Bound states of a tree with ten attractive vertices and one lead

The wires are AB, AC, CE, EF, FG, GH, HJ, JL, MN of length 1; BD, FI, JK, JM of length 2. A half-infinite lead starts at H. A continuous ψ has the energy ∫ψ′² + Σαψ(vertex)², with α = −2 at C, F and G; α = −1 at A, B, D, E, J, M and N; α = 0 at H, I, K and L. Count the levels λ = −κ² below the continuum, and bound them.

Bounds on λ and κ are rounded outwards (lower ones down, upper ones up), and for the supersolution κ coth κℓ is rounded down and κ/sinh κℓ up. Percentages and factors come from the printed bounds, and are rounded up.

For given vertex values, named after the vertices, the least energy is approached with ψ linear on the wires and nearly constant on the leads:

A² + B²/2 − D²/2 + E² + F²/2 + 2H² + I²/2 + 2J² + K²/2 + L² + M²/2 − 2AB − 2AC − BD − 2CE − 2EF − 2FG − FI − 2GH − 2HJ − JK − 2JL − JM − 2MN
= −(1/2)(D + B)² + (B − A)² + (1/2)(I − F)² + (1/2)(K − J)² + (L − J)² + (E − C − F)² − (C + A + F)² + (A + F)² − (F + G)² + (G − H)² + (H − J)² − (1/2)(J + M)² + (M − N)² − N².

With five negative squares, there are exactly five negative levels.

Cutting every wire at its midpoint lowers all levels, and forcing ψ = 0 at a vertex's neighbours raises the lowest. Either way, each attractive vertex is left at the centre of a star, whose κ solves one equation.

vertex | cut star | pinned star
A, E | κ[2 tanh(κ/2)] = 1, κ ≤ 1.044 | unbound: Σ1/ℓ = 2 ≥ 1
B, M | κ[tanh(κ/2) + tanh(κ)] = 1, κ ≤ 0.888 | unbound: Σ1/ℓ = 3/2 ≥ 1
C, G | κ[2 tanh(κ/2)] = 2, κ ≤ 1.544 | unbound: Σ1/ℓ = 2 ≥ 2
D | κ[tanh(κ)] = 1, κ ≤ 1.2 | κ[coth(2κ)] = 1, κ ≥ 0.957
F | κ[2 tanh(κ/2) + tanh(κ)] = 2, κ ≤ 1.107 | unbound: Σ1/ℓ = 5/2 ≥ 2
J | κ[2 tanh(κ/2) + 2 tanh(κ)] = 1, κ ≤ 0.602 | unbound: Σ1/ℓ = 3 ≥ 1
N | κ[tanh(κ/2)] = 1, κ ≤ 1.544 | unbound: Σ1/ℓ = 1 ≥ 1

So −2.39 ≤ λ₁ ≤ −0.915.

For given vertex values, the least energy plus κ²∫ψ² is a quadratic form. Its matrix Q has the diagonal α + κ×(leads) + Σκ coth κℓ and the off-diagonals −κ/sinh κℓ. At κ = 1.22, (κ coth κℓ, κ/sinh κℓ) is (1.452, 0.790) for ℓ = 1; (1.238, 0.215) for ℓ = 2. Rounded down and applied to (27, 15, 50, 14, 29, 19, 21, 5, 4, 2, 1, 2, 4, 7), Q gives

A: 1.904×27 − 0.790×(15 + 50) = 0.058
B: 1.690×15 − 0.790×27 − 0.215×14 = 1.01
C: 0.904×50 − 0.790×(27 + 29) = 0.96
D: 0.238×14 − 0.215×15 = 0.107
E: 1.904×29 − 0.790×(50 + 19) = 0.706
F: 2.142×19 − 0.790×(29 + 21) − 0.215×4 = 0.338
G: 0.904×21 − 0.790×(19 + 5) = 0.024
H: 4.124×5 − 0.790×(21 + 2) = 2.45
I: 1.238×4 − 0.215×19 = 0.867
J: 4.380×2 − 0.790×(5 + 2) − 0.215×(1 + 4) = 2.155
K: 1.238×1 − 0.215×2 = 0.808
L: 1.452×2 − 0.790×2 = 1.324
M: 1.690×4 − 0.215×2 − 0.790×7 = 0.8
N: 0.452×7 − 0.790×4 = 0.004

Such a positive vector with no negative row (a supersolution) makes Q positive semidefinite, so λ₁ ≥ −1.4884. In general Q has one negative pivot for each level below −κ². Take the pivots from A to N.

At κ = 1.208 they are 1.89, 1.34, 0.475, 0.186, 0.522, 0.914, 0.203, 0.995, 0.454, 2.95, 1.21, 1.23, 1.65, 0.065, and at 1.207 the negative one is I's −0.21, so −1.4593 ≤ λ₁ ≤ −1.4568.
At κ = 1.16 they are 1.83, 1.24, 0.367, 0.128, −0.113, 7.77, 0.742, 3.11, 1.17, 3.98, 1.17, 1.25, 1.58, 0.0012, and at 1.159 the negative ones are E's −0.13 and N's −0.00020, so −1.3456 ≤ λ₂ ≤ −1.3432.
At κ = 1.05 they are 1.69, 1.01, 0.099, −0.103, 2.68, 1.51, 0.221, 0.558, 0.397, 0.870, 1.00, 0.474, 1.19, −0.248, and at 1.049 the negative ones are D's −0.11, J's −1.9 and N's −0.14, so −1.1025 ≤ λ₃ ≤ −1.1004.
At κ = 0.98 they are 1.60, 0.864, −0.097, 0.157, −1.87, 2.02, 0.239, 0.514, 0.562, 1.31, 0.959, 0.705, 1.20, −0.309, and at 0.979 the negative ones are C's −0.10, E's −2.0, L's −1.0 and N's −0.15, so −0.9604 ≤ λ₄ ≤ −0.9584.
At κ = 0.207 they are 1.03, −0.416, 1.28, −0.885, 1.11, −0.330, 3.02, 1.91, 0.414, 1.42, 0.362, −0.0023, 108, 0.0051, and at 0.206 the negative ones are B's −0.42, D's −0.89, F's −0.33, L's −0.0056 and N's −0.0080, so −0.04285 ≤ λ₅ ≤ −0.04243.

Against those upper bounds, κ² of the deepest cut stars overstates the binding energies by at most 64%, 78%, a factor of 2.2, 51% and a factor of 29, and the supersolution, with κ set just above the numerical ground state's, overstates the first by at most 2.2%.

With R the inverse of the zero-energy form's matrix, changing one α by −1/Rᵥᵥ makes that form singular, and a level passes through zero.

vertex | α | Rᵥᵥ | the count becomes
A | −1 | 0 | 5 for every α
B | −1 | 1 | 6 for α < −2
C | −2 | 0 | 5 for every α
D | −1 | −1 | 4 for α ≥ 0
E | −1 | 0 | 5 for every α
F | −2 | −1 | 4 for α ≥ −1
G | −2 | 0 | 5 for every α
H | 0 | −1 | 4 for α ≥ 1
I | 0 | 1 | 6 for α < −1
J | −1 | −2 | 4 for α ≥ −1/2
K | 0 | 0 | 5 for every α
L | 0 | −1 | 4 for α ≥ 1
M | −1 | 0 | 5 for every α
N | −1 | −1 | 4 for α ≥ 0